Raising a 2-RDM bound without knowing the answer: 6 electrons in 6 orbitals of maleic anhydride with its C4–H9 bond stretched to 1.95 Å

Maleic anhydride (C₄H₂O₃, SMILES O=C1C=CC(=O)O1, with its heavy atoms numbered from the left), with its C4–H9 bond stretched from 1.07 to 1.95 Å. Bond lengths in Å: C2–C3 1.49; C3–C4 1.33. We keep 6 electrons in 6 atom-centred combinations of RHF/6-31G orbitals, and freeze the other 44. They are 1 = sp(C2→C3), 2 = sp(C3→C2), 3 = sp(C4→H9), 4 = s(H9), 5 = p(C3), 6 = p(C4).

H = Σ h_pq E_pq + ½ Σ (pq|rs)(E_pq E_rs − δ_qr E_ps), where E_pq = a_p†a_q + b_p†b_q, and a and b annihilate up and down electrons. Our bounds are for this finite model, defined by these rounded integrals, with h_pq = h_qp, (pq|rs) = (qp|rs) = (rs|pq) and all others zero. All energies are in millihartree.
h11 = −2112, h22 = −2369, h33 = −2217, h44 = −1553, h55 = −2188, h66 = −2129, h12 = −520, h13 = 10, h14 = −11, h23 = 111, h24 = −14, h34 = −92, h56 = −126
(11|11) = 839, (11|22) = 508, (11|33) = 220, (11|44) = 137, (11|55) = 382, (11|66) = 254, (22|22) = 794, (22|33) = 288, (22|44) = 167, (22|55) = 598, (22|66) = 320, (33|33) = 694, (33|44) = 333, (33|55) = 294, (33|66) = 555, (44|44) = 667, (44|55) = 173, (44|66) = 257, (55|55) = 593, (55|66) = 328, (66|66) = 602
(12|12) = 14, (15|15) = 5, (16|16) = 2, (23|23) = 2, (25|25) = 65, (26|26) = 1, (34|34) = 8, (35|35) = 2, (36|36) = 57, (46|46) = 1, (56|56) = 6
(11|12) = 23, (11|13) = −9, (11|14) = −5, (11|23) = −3, (11|24) = 3, (11|34) = −5, (11|56) = 1, (22|12) = 18, (22|13) = −6, (22|23) = −2, (22|24) = 3, (22|34) = −7, (22|56) = −19, (33|12) = −2, (33|13) = 2, (33|14) = 2, (33|23) = 10, (33|24) = −3, (33|34) = −12, (33|56) = −20, (44|12) = −1, (44|13) = 4, (44|14) = −3, (44|23) = 4, (44|24) = −4, (44|34) = −9, (44|56) = −5, (55|12) = 2, (55|13) = −4, (55|14) = 1, (55|23) = −3, (55|24) = 2, (55|34) = −6, (55|56) = −16, (66|14) = 2, (66|23) = 2, (66|24) = −3, (66|34) = −16, (66|56) = −16
(12|23) = −1, (12|56) = 1, (13|34) = 1, (15|16) = 2, (15|25) = 6, (15|35) = −1, (15|36) = 1, (16|25) = 4, (16|35) = −1, (16|36) = 2, (23|56) = −2, (25|26) = −5, (25|35) = −5, (25|36) = 1, (25|45) = 2, (25|46) = 1, (26|36) = −2, (34|56) = 1, (35|36) = −6, (36|45) = 1, (36|46) = 1

We want a good lower bound on the energy E of the lowest singlet, and will compare with a trial state only at the end. The variational 2-RDM (two-electron reduced density matrix) lower bound, or bootstrap, is a semidefinite program. Its unknowns are the one- and two-body moments (expectation values), and it minimizes ⟨H⟩ under conditions that the true state meets. The moments that it finds, the minimizer, need not be those of any state. They can be taken real, and averaged over spin rotations and the changes of orbitals' signs that leave H unchanged. We start with the sum rules ⟨N⟩ = 6, ⟨E_pq N⟩ = 6⟨E_pq⟩ and ⟨S²⟩ = 0, and with ⟨O†O⟩ ≥ 0 for every O that removes two electrons (the P condition), adds two (Q) or moves one (G). At each step we try further conditions, going on to larger ones, up to a limit, if none gains much. We shortlist them by their results, and from that list keep the cheapest that gains at least half as much as the best.

For orbital 1, say, α1 = a1†a1, β1 = b1†b1, α1′ = 1 − α1, n1 = E11, q1 = n1 − 1, S1 is its spin, and s1 projects on single occupation. Numbers are computed in floating point unless they are called proved. Proved bounds are rounded outwards. Unproved energies and gains can be off by 1 in their last digit, as we round them so that they add up. Working uses the printed numbers, an expectation value given without working uses the unrounded moments, and a 0 may be a small number rounded.

Step 1. P, Q and G give −9095.004. We show a few of the moments, rounded, in units of 10⁻⁴.
moment | meaning | minimizer
q3 | excess electrons in sp(C4→H9) | 948
q4 | excess electrons in s(H9) | −841
q2 | excess electrons in sp(C3→C2) | −271
q1q2 | excess electrons in sp(C2→C3) times excess electrons in sp(C3→C2) | −4067
q5q6 | excess electrons in p(C3) times excess electrons in p(C4) | −3233
q3q4 | excess electrons in sp(C4→H9) times excess electrons in s(H9) | −2412
S3·S4 | spin correlation of sp(C4→H9) and s(H9) | −5465
S5·S6 | spin correlation of p(C3) and p(C4) | −5062
S1·S2 | spin correlation of sp(C2→C3) and sp(C3→C2) | −4238
E21 | an electron from sp(C2→C3) to sp(C3→C2) | 9698
E21E65 | electrons from sp(C2→C3) to sp(C3→C2) and from p(C3) to p(C4) | 9428
E65 | an electron from p(C3) to p(C4) | 9220

Erdahl's T2 condition is ⟨O†O + OO†⟩ ≥ 0 for any sum O of products of a creator followed by two annihilators. The three-body terms cancel. The negative eigenvalues of the whole T2 matrix, over spin orbitals, add up to −11235 in those units, with most weight on products of the orbitals 6†34 (4%), 5†34 (3%), 4†56 (3%) and 3†56 (3%).

To find the numbered tests, we scan thousands of simple inequalities at the minimizer, and pick a few that it breaks, favouring short ones with a large estimated gain.

(1) This tests the amplitude for moving two electrons from s(H9) and p(C3) to sp(C4→H9) and p(C4) with the T2 operators u = E36a5, v = E35a6 and w = E46a6, writing (u,v) for ⟨u†v + vu†⟩.
(u,u) = ⟨½ − ½ q3q5 − ½ q3q6 + ½ q5q6 − 2 S3·S6⟩ = 5000 − ½(414) − ½(−419) + ½(−3233) − 2(541) = 2304
(v,v) = ⟨½ − ½ q3q5 − ½ q3q6 + ½ q5q6 − 2 S3·S5⟩ = 5000 − ½(414) − ½(−419) + ½(−3233) − 2(−550) = 4486
(w,w) = ⟨½ − ½ s6 − ½ q4q6⟩ = 5000 − ½(6763) − ½(298) = 1469.5
(u,v) = ⟨−¼ + ¼ q3q5 + ¼ q3q6 − ¼ q5q6 + S3·S5 + S3·S6 − S5·S6⟩ = −2500 + ¼(414) + ¼(−419) − ¼(−3233) + (−550) + 541 − (−5062) = 3360
(u,w) = ⟨−½ E34E65 − ½ E64E35⟩ = −½(7143) − ½(−3951) = −1596
(v,w) = ⟨½ E64E35⟩ = ½(−3951) = −1975.5
For O = 8u − 5v + 2w, (O,O) = 64(2304) + 25(4486) + 4(1469.5) − 80(3360) + 32(−1596) − 20(−1975.5) = −14878, which is impossible.

(2) An odd number of electrons in s(H9), p(C3) and p(C4) leaves a net spin. With Y = q4 − q5 − q6 and T = S4 + S5 + S6, Y + 2Tz is odd, so its square is at least 1, and averaging over rotations gives 3Y² + 4T² ≥ 3.
⟨Y²⟩ = ⟨3 − s4 − s5 − s6 − 2 q4q5 − 2 q4q6 + 2 q5q6⟩ = 30000 − 7532 − 6767 − 6763 − 2(−296) − 2(298) + 2(−3233) = 2468
⟨T²⟩ = ⟨¾ s4 + ¾ s5 + ¾ s6 + 2 S4·S5 + 2 S4·S6 + 2 S5·S6⟩ = ¾(7532) + ¾(6767) + ¾(6763) + 2(548) + 2(−565) + 2(−5062) = 5638.5
⟨3Y² + 4T² − 3⟩ = 3(2468) + 4(5638.5) − 30000 = −42, which is impossible.

T2′ extends T2 by letting each of its two squares add its own single annihilators, on any of the same orbitals, to O. Braces limit O to some orbitals. Three sets in braces give the orbitals for each of O's three factors. Doublet or quartet limits O to that spin. We can ask that a few orbitals have a positive reduced density matrix, with only the electron numbers and spins that the other orbitals can complete. Its higher moments are new unknowns, shared with any other condition on those orbitals.
A condition's cost is its number of Lagrange multipliers: one for an equation or inequality, and r(r + 1)/2 for each spin block with r rows, which makes 2034 for P, Q and G. Its least eigenvalue is that of its matrix at the current minimizer, in the moments' units, with a row for each distinct product of operators. Its gain is the rise in the bound when we add it and solve again. A density matrix has a row for each allowed state. Higher moments are chosen to make the least eigenvalue as large as possible, even where kept conditions share them.
To search for good orbitals for a type of condition, we estimate the gains of many choices, solve with up to three of the most promising, and list the best. Other candidates may just take the orbitals of a numbered test. In all we solve with 14 conditions, and list 8.
condition | cost | least eigenvalue | gain
(2) alone | 1 | – | 0.018
(1) with any coefficients | 6 | −161 | 0.794
density matrix of {1,2} | 15 | 0.87 | 0.000
doublet T2 on {3,4}†{6}{5,6} | 21 | −69 | 1.042
T2 on {3,4}†{6}{5,6} | 24 | −69 | 1.082
T2′ on {1,2} | 81 | 18 | 0.000
density matrix of {4,5,6} | 105 | −7.1 | 1.461
density matrices of all pairs | 225 | 0.02 | 0.000
We keep (1) with any coefficients, and the bound rises to −9094.210.

Step 2. From here on we mostly pick moments that have changed a lot, or that a test below depends on.
moment | meaning | last minimizer | minimizer
q5q6 | excess electrons in p(C3) times excess electrons in p(C4) | −3233 | −3272
S1·S4 | spin correlation of sp(C2→C3) and s(H9) | −237 | −257
S3·S6 | spin correlation of sp(C4→H9) and p(C4) | 541 | 492
S4·S5 | spin correlation of s(H9) and p(C3) | 548 | 505
E63² | a pair from sp(C4→H9) to p(C4) | −144 | −241

T1 is like T2, but for products of three annihilators. The negative eigenvalues of T1 add up to −1925, led by 346 (8%), 125 (6%), 356 (6%) and 456 (5%). Those of T2 add up to −8987, led by 5†34 (3%), 6†34 (3%), 4†56 (3%) and 3†56 (3%).

(3) This tests the amplitude for moving two electrons from sp(C4→H9) and p(C3) to s(H9) and p(C4) with the T2 operators u = E36a5, v = E35a6 and w = E45a5.
(u,u) = ⟨½ − ½ q3q5 − ½ q3q6 + ½ q5q6 − 2 S3·S6⟩ = 2386
(v,v) = ⟨½ − ½ q3q5 − ½ q3q6 + ½ q5q6 − 2 S3·S5⟩ = 4480
(w,w) = ⟨½ − ½ s5 − ½ q4q5⟩ = 1790
(u,v) = ⟨−¼ + ¼ q3q5 + ¼ q3q6 − ¼ q5q6 + S3·S5 + S3·S6 − S5·S6⟩ = 3242
(u,w) = ⟨½ E63E45⟩ = −1940
(v,w) = ⟨−½ E43E65 − ½ E63E45⟩ = −2410
For O = 10u − 5v + 4w, (O,O) = 100(2386) + 25(4480) + 16(1790) − 100(3242) + 80(−1940) − 40(−2410) = −3760, which is impossible.

(4) This tests the amplitude for moving two electrons from sp(C4→H9) and s(H9) to p(C3) and p(C4) with the T2 operators u = b4†a5a6, v = b5†a3a5 and w = b6†a4a5.
(u,u) = ⟨β4′α5α6 + β4α5′α6′⟩ = ⟨¼ − ¼ q4q5 − ¼ q4q6 + ¼ q5q6 + ⅓ S4·S5 + ⅓ S4·S6 + ⅓ S5·S6⟩ = 0
(v,v) = ⟨α3α5β5′ + α3′α5′β5⟩ = ⟨½ s5 + ⅔ S3·S5⟩ = 2993
(w,w) = ⟨α4α5β6′ + α4′α5′β6⟩ = ⟨¼ + ¼ q4q5 − ¼ q4q6 − ¼ q5q6 + ⅓ S4·S5 + ⅓ S4·S6 + ⅓ S5·S6⟩ = 1484
(u,v) = ⟨a6†b5†b4a3⟩ = ⟨⅙ E53E64 + ⅓ E63E54⟩ = 163
(u,w) = ⟨a6†b6†b4a4⟩ = ⟨½ E64²⟩ = −36
(v,w) = ⟨−a3†b6†b5a4⟩ = ⟨−⅓ E34E65 − ⅙ E64E35⟩ = −1701
For O = 13u − v − w, (O,O) = 169(0) + 2993 + 1484 − 26(163) − 26(−36) + 2(−1701) = −2227, which is impossible.

(5) An odd number of electrons in sp(C2→C3), sp(C3→C2) and s(H9) leaves a net spin. With Y = q1 + q2 + q4 and T = S1 + S2 + S4, Y + 2Tz is odd, so 3Y² + 4T² ≥ 3.
⟨Y²⟩ = ⟨3 − s1 − s2 − s4 + 2 q1q2 + 2 q1q4 + 2 q2q4⟩ = 30000 − 5827 − 5755 − 7505 + 2(−4069) + 2(−172) + 2(105) = 2641
⟨T²⟩ = ⟨¾ s1 + ¾ s2 + ¾ s4 + 2 S1·S2 + 2 S1·S4 + 2 S2·S4⟩ = ¾(5827) + ¾(5755) + ¾(7505) + 2(−4231) + 2(−257) + 2(74) ≈ 5487
⟨3Y² + 4T² − 3⟩ = 3(2641) + 4(5487) − 30000 = −129, which is impossible.

We solve with 17 conditions, and list 9.
condition | cost | least eigenvalue | gain
(5) alone | 1 | – | 0.067
(3) alone | 1 | – | 0.180
(3) with any coefficients | 6 | −27 | 0.183
quartet T1 on {1,2,3,5,6} | 55 | −14 | 1.092
T2′ on {5,6} | 81 | 0 | 0.000
density matrix of {3,5,6} | 105 | −4.3 | 1.185
density matrix of {4,5,6} | 105 | −2.9 | 0.790
T2 on {4,5,6}†{5}{3,4,6} | 216 | −27 | 0.465
doublet T2 on {5,6}†{1,2,3}{2,3,4} | 406 | −56 | 1.855
We keep quartet T1 on {1,2,3,5,6}, and the bound rises to −9093.118.

Step 3.
moment | meaning | last minimizer | minimizer
s5 | p(C3) singly occupied | 6726 | 6755
q3q6 | excess electrons in sp(C4→H9) times excess electrons in p(C4) | −437 | −392
S2·S4 | spin correlation of sp(C3→C2) and s(H9) | 74 | 105
S3·S5 | spin correlation of sp(C4→H9) and p(C3) | −555 | −511
E21 | an electron from sp(C2→C3) to sp(C3→C2) | 9696 | 9705

The negative eigenvalues of T1 add up to −1347, led by 356 (7%), 346 (7%), 456 (5%) and 344 (5%). Those of T2 add up to −6674, led by 4†56 (3%), 6†34 (3%), 3†56 (3%) and 5†34 (3%).

(6) This tests the amplitude for moving two electrons from sp(C4→H9) and p(C3) to s(H9) and p(C4) with the T2′ operators u = E36a5, v = E35a6, w = E45a5 and x = a5E54.
(u,u) = ⟨½ − ½ q3q5 − ½ q3q6 + ½ q5q6 − 2 S3·S6⟩ = 2457
(v,v) = ⟨½ − ½ q3q5 − ½ q3q6 + ½ q5q6 − 2 S3·S5⟩ = 4408
(w,w) = ⟨½ − ½ s5 − ½ q4q5⟩ = 1779
(x,x) = ⟨½ − ½ q5 + ½ s5 − 2 S4·S5⟩ = 7379
(u,v) = ⟨−¼ + ¼ q3q5 + ¼ q3q6 − ¼ q5q6 + S3·S5 + S3·S6 − S5·S6⟩ = 3271
(u,w) = ⟨½ E63E45⟩ = −1969
(u,x) = ⟨E63E54⟩ = 285
(v,w) = ⟨−½ E43E65 − ½ E63E45⟩ = −2387
(v,x) = ⟨−½ E63E54⟩ = −142
(w,x) = ⟨½ E54²⟩ = −56
For O = 20u − 10v + 8w − x, (O,O) = 400(2457) + 100(4408) + 64(1779) + 7379 − 400(3271) + 320(−1969) − 40(285) − 160(−2387) + 20(−142) − 16(−56) = −25069, which is impossible.

(7) X = −q5 − q6, or 2 less the electrons in p(C3) and p(C4), takes integer values, so X² ≥ X.
⟨X⟩ = ⟨−q5 − q6⟩ = −129 − (−162) = 33
⟨X²⟩ = ⟨2 − s5 − s6 + 2 q5q6⟩ = 20000 − 6755 − 6752 + 2(−3243) = 7
⟨½X(X − 1)⟩ = ½(7) − ½(33) = −13, which is impossible.

We solve with 13 conditions, and list 8.
condition | cost | least eigenvalue | gain
(6) alone | 1 | – | 0.380
(7) alone | 1 | – | 0.024
(7) for every choice of orbitals | 15 | – | 0.024
quartet T1 | 210 | −13 | 0.169
doublet T2 on {5,6}†{1,2,3}{2,3,4} | 406 | −38 | 1.375
T2′ on {3,5,6} | 606 | −57 | 0.828
density matrix of {2,3,5,6} | 860 | −1.8 | 2.420
T2 on {2,3,4,5,6}†{5,6}{3,5,6} | 940 | −72 | 1.244
We keep doublet T2 on {5,6}†{1,2,3}{2,3,4}, and the bound rises to −9091.743.

Step 4.
moment | meaning | last minimizer | minimizer
q5q6 | excess electrons in p(C3) times excess electrons in p(C4) | −3243 | −3277
S1·S5 | spin correlation of sp(C2→C3) and p(C3) | −248 | −161
S1·S6 | spin correlation of sp(C2→C3) and p(C4) | 244 | 140
S4·S5 | spin correlation of s(H9) and p(C3) | 467 | 434
E21 | an electron from sp(C2→C3) to sp(C3→C2) | 9705 | 9713

The negative eigenvalues of T1 add up to −977, led by 356 (10%), 556 (7%), 344 (6%) and 346 (6%). Those of T2 add up to −4689, led by 4†56 (4%), 5†34 (3%), 3†34 (3%) and 6†34 (3%).

(8) This tests the amplitude for moving two electrons from sp(C4→H9) and p(C3) to s(H9) and p(C4) with the T2 operators u = b4†a5a6, v = b5†a3a5 and w = b5†a4a6.
(u,u) = ⟨β4′α5α6 + β4α5′α6′⟩ = ⟨¼ − ¼ q4q5 − ¼ q4q6 + ¼ q5q6 + ⅓ S4·S5 + ⅓ S4·S6 + ⅓ S5·S6⟩ = −4, which is already impossible
(v,v) = ⟨α3α5β5′ + α3′α5′β5⟩ = ⟨½ s5 + ⅔ S3·S5⟩ = 3027
(w,w) = ⟨α4β5′α6 + α4′β5α6′⟩ = ⟨¼ − ¼ q4q5 + ¼ q4q6 − ¼ q5q6 + ⅓ S4·S5 + ⅓ S4·S6 + ⅓ S5·S6⟩ = 1800
(u,v) = ⟨a6†b5†b4a3⟩ = ⟨⅙ E53E64 + ⅓ E63E54⟩ = 209
(u,w) = ⟨−a5†b5†b4a4⟩ = ⟨−½ E54²⟩ = 85
(v,w) = ⟨a4†a6†a5a3⟩ = ⟨⅙ E43E65 − ⅙ E63E45⟩ = 2103
For O = 8u − v + w, (O,O) = 64(−4) + 3027 + 1800 − 16(209) + 16(85) − 2(2103) = −1619, which is impossible.

Three-positivity is ⟨O†O⟩ ≥ 0 for every O with terms of degree one and three, with the three-body moments as new unknowns.
We solve with 16 conditions, and list 9.
condition | cost | least eigenvalue | gain
quartet T1 | 210 | −13 | 0.122
T2 on {1,3,4,5,6}†{6}{3,5,6} | 380 | −28 | 0.382
T2′ on {3,5,6} | 606 | −37 | 0.363
density matrix of {3,4,5,6} | 860 | −1.9 | 1.132
density matrix of {1,2,3,4} | 860 | −1.3 | 1.155
three-positivity on {3,5,6} | 1094 | −42 | 0.573
density matrices of {1,2,3,4} and {3,4,5,6} | 1720 | −1.9 | 2.054
all of T1 | 2695 | −60 | 2.489
quartet T2 on {1,3,4,5,6}†{1,3,4,5,6}{2,3,4,5,6} | 2850 | −56 | 2.037
We keep the density matrices of {1,2,3,4} and {3,4,5,6}, and the bound rises to −9089.689.

Step 5.
moment | meaning | last minimizer | minimizer
S1·S3 | spin correlation of sp(C2→C3) and sp(C4→H9) | 152 | 84
S2·S3 | spin correlation of sp(C3→C2) and sp(C4→H9) | −221 | −140
S2·S4 | spin correlation of sp(C3→C2) and s(H9) | 129 | 50
E21 | an electron from sp(C2→C3) to sp(C3→C2) | 9713 | 9728
E65 | an electron from p(C3) to p(C4) | 9257 | 9281

The negative eigenvalues of T1 add up to −320, led by 356 (9%), 125 (8%), 124 (8%) and 556 (6%). Those of T2 add up to −1254, led by 6†12 (5%), 5†12 (4%), 2†56 (3%) and 5†56 (3%).

We solve with 12 conditions, and list 8.
condition | cost | least eigenvalue | gain
quartet T1 | 210 | −9.9 | 0.022
all of T1 | 2695 | −20 | 0.713
T2′ on {1,2,3,5} | 2928 | −12 | 0.319
T2 on {1,2,3,4,5,6}†{5,6}{1,2,5,6} | 3093 | −15 | 0.067
T2′ on {1,2,3,5,6}†{2,5,6}{1,2,4,6} | 7363 | −26 | 0.571
T2′ on {1,2,3,4,5,6}†{2,5,6}{1,2,3,6} | 10263 | −45 | 0.893
T2′ on {1,2,3,5,6} | 10455 | −33 | 0.872
all of T2 | 27531 | −35 | 1.292
We keep all of T1, and the bound rises to −9088.976.

Step 6.
moment | meaning | last minimizer | minimizer
S2·S4 | spin correlation of sp(C3→C2) and s(H9) | 50 | 59
S2·S5 | spin correlation of sp(C3→C2) and p(C3) | 160 | 148
S3·S5 | spin correlation of sp(C4→H9) and p(C3) | −488 | −477
E21 | an electron from sp(C2→C3) to sp(C3→C2) | 9728 | 9734
E43 | an electron from sp(C4→H9) to s(H9) | 8342 | 8355

The whole T1 matrix has hardly any negative part. The negative eigenvalues of T2 add up to −148, led by 6†56 (7%), 5†56 (6%), 6†55 (6%) and 5†66 (6%).

condition | cost | least eigenvalue | gain
quartet T1 | 210 | 0 | 0.000
all of T2 | 27531 | −11 | 0.580
all of T2′ | 30201 | −17 | 0.580
We keep all of T2, and the bound rises to −9088.396.

We stop here, as the conditions' gains have become small next to their total so far.

How much is still missing? The bound has risen by 6.608, while the sum of T2's negative eigenvalues, in units of 10⁻⁴, has gone from −11235 to 0. But that sum can't see what T2 itself misses, so a small one doesn't mean a small gap. To know, we need an upper bound.
A configuration lists the number of electrons in each orbital. The upper bound comes from a trial state, here the lowest singlet eigenvector, at −9088.293. Its main configurations, with their weights rounded down, are 111111 28.5%, 201111 11.0%, 021111 9.9%, 111120 6.8%, 111102 6.6%, 112011 6.1%. So the gap was 6.711 and is now 0.103, with 98% of it closed.

These six additions cost 32413. Leaving out each addition in turn would lose 0.000, 0.000, 0.000, 0.077, 0.001 and 0.580. So doublet T2 on {5,6}†{1,2,3}{2,3,4}, for one, could now be dropped. For comparison, P, Q and G would leave 0.961 with all of T1 at a cost of 2695, or 0.187 with all of T2′ at a cost of 30201.

For the conditions that we kept, the Lagrange multipliers write H as a constant plus terms with nonnegative expectation values (a sum-of-squares certificate, too long to print). Rounding them and the trial state, checking in exact arithmetic and rounding the result outwards proves −9088.397 ≤ E ≤ −9088.293.
Evaluating the certificate in the trial state shows where the remaining gap is, rounded so as to add up: 0.001 in P, 0.001 in Q, 0.014 in G, 0.027 in the density matrices of {1,2,3,4} and {3,4,5,6}, 0.003 in all of T1 and 0.057 in all of T2. The other conditions have under 0.001 each.